Zero-point energy of GaCl₂ with the exact kinetic energy

In GaCl₂, let ρ₁ and ρ₂ be the vectors from the central Ga to the two Cl atoms, in units of 2.187 Å, and θ the angle between them. Put uᵢ = 1/|ρᵢ|, zᵢ = 1 − uᵢ and d = cos θ + 0.498. With the commonest isotopes and the centre of mass removed, in cm⁻¹,

H = −0.1008(∇₁² + ∇₂²) − (0.2261∇₁ + 0.2261∇₂)² + V₁ + V₂ + 0.1008(u₁² + u₂²)(63300d² − 1600d³) + W,
Vᵢ = 231000zᵢ² − 368000zᵢ³ + 30000000zᵢ⁶,
W = 15000z₁z₂ + 1400(z₁u₁d + z₂u₂d).

The potential was fitted to B3LYP/def2-TZVPP gradients near equilibrium, except for the sixth powers, which were added to keep each Vᵢ above most of its quadratic term. The rounded numbers define H. Bound the lowest of its levels E₀ ≤ E₁ ≤ … with zero angular momentum and no exchange symmetry imposed. All claims are about this model, not about experiment.

Bounds, including any figure marked "at least", are rounded outwards (lower ones down, upper ones up), and the coefficients of inequalities in the safe direction. Gaps and percentages come from the printed bounds.

Three steps lead to a solvable operator below H. The term with the sum of gradients is the central Ga atom's kinetic energy, which is nonnegative and is dropped. By Sturm's theorem Vᵢ ≥ 190000zᵢ². And completing squares, 15000z₁z₂ ≥ −7500(z₁² + z₂²) and 1400zᵢuᵢd ≥ −1520zᵢ² − 3200·0.1008uᵢ²d².

At zero angular momentum ψ depends only on the lengths ρᵢ and on c = cos θ, and on ρ₁ρ₂ψ each −∇ᵢ² acts as −∂²/∂ρᵢ² + uᵢ²L², with L² = −∂_c(1 − c²)∂_c. What is left therefore separates, since both bonds see the same angular operator L² + 60100d² − 1600d³. Its lowest levels λ are at least 211.59, 634.8, 1056 and 1475.18, as found in Legendre polynomials with the potential among high degrees replaced by its minimum.

Each bond is then a Kratzer problem k(−∂²/∂ρ² + λu²) + Dz², with levels D(1 − g/n²) for g = D/k and n = v + ½ + √(g + λ + ¼), v = 0, 1, …. For Ga–Cl, k = 0.1008 and D = 190000 − 7500 − 1520 = 180980, so g ≈ 1795440 and the lowest has n − √g ≈ 0.579046 and an energy of at least 156.31. Adding the two bonds' energies at the same λ, for quanta (v₁, v₂, angular), gives E₀ ≥ 312.62 from (0, 0, 0), E₁ ≥ 397.8 from (0, 0, 1), E₂ ≥ 482.54 from (0, 0, 2) and E₃ ≥ 566.84 from (0, 0, 3) (200 ms).

That bound on E₀ is 115.4 under the best upper bound below, or 27% of E₀. In the best trial state below (uncertified), the central atom's kinetic energy accounts for 69.8 of it, the lowered stretching curves for 32.1 and the cross terms for 8.4; the other 5.1 is gained by relaxing the state.

Temple's inequality needs a bound on E₁ above E₀ ≈ 428.0, and 397.8 is below it. Call the separable operator H₀. The levels of H₀ + t(H − H₀) rise with t, so a lower bound at one t holds at all larger t, and for H. If at some t a level's Ritz value is under the known bound on the next, Lehmann's method bounds that level and all lower ones from below. Starting from the separable state (0, 0, 2), with 520 functions (29 s):

t | known | Ritz value of the level beneath, at this t | new bounds
0.54 | E₂ ≥ 482.54 | 476.7 | E₁ ≥ 476.7

Now take ρ₁^1234.4 exp(−1233ρ₁) ρ₂^1234.4 exp(−1233ρ₂) (1 − cos θ)^123(1 + cos θ)^41 times a polynomial in ρ₁, ρ₂ and cos θ. All integrals are rational multiples of its norm (3.9 s). The Ritz energy ε is an upper bound, and with E₁ ≥ 476.7 and the variance σ², Temple's lower bound is ε − σ²/(476.7 − ε), provided that the denominator is positive.

degree | functions | ε | σ² | Temple's bound | gap/E₀
0 | 1 | 432.0 | 2240 | 381.8 | 12%
2 | 10 | 428.3 | 203.8 | 424.0 | 1.0%
4 | 35 | 428.06 | 9.573 | 427.85 | 0.049%
6 | 84 | 428.0489 | 0.3215 | 428.0422 | 0.0016%
8 | 165 | 428.04863 | 0.01593 | 428.04830 | 7.7×10⁻⁵%
10 | 286 | 428.048619 | 0.001317 | 428.048591 | 6.5×10⁻⁶%

So 428.048591 ≤ E₀ ≤ 428.048619 for GaCl₂. The harmonic frequencies of this H are 398.22, 349.94 and 110.62, and half their sum, 429.39, is too high by at least 1.3. The best state has ⟨zᵢ⟩ = 0.00184 and ⟨d⟩ = −0.0013, uncertified.

Gaps and ratios use the printed bounds unless stated. Intermediate decimals and uncertified values are each rounded from full precision. The final lower bound is the row of degree 10.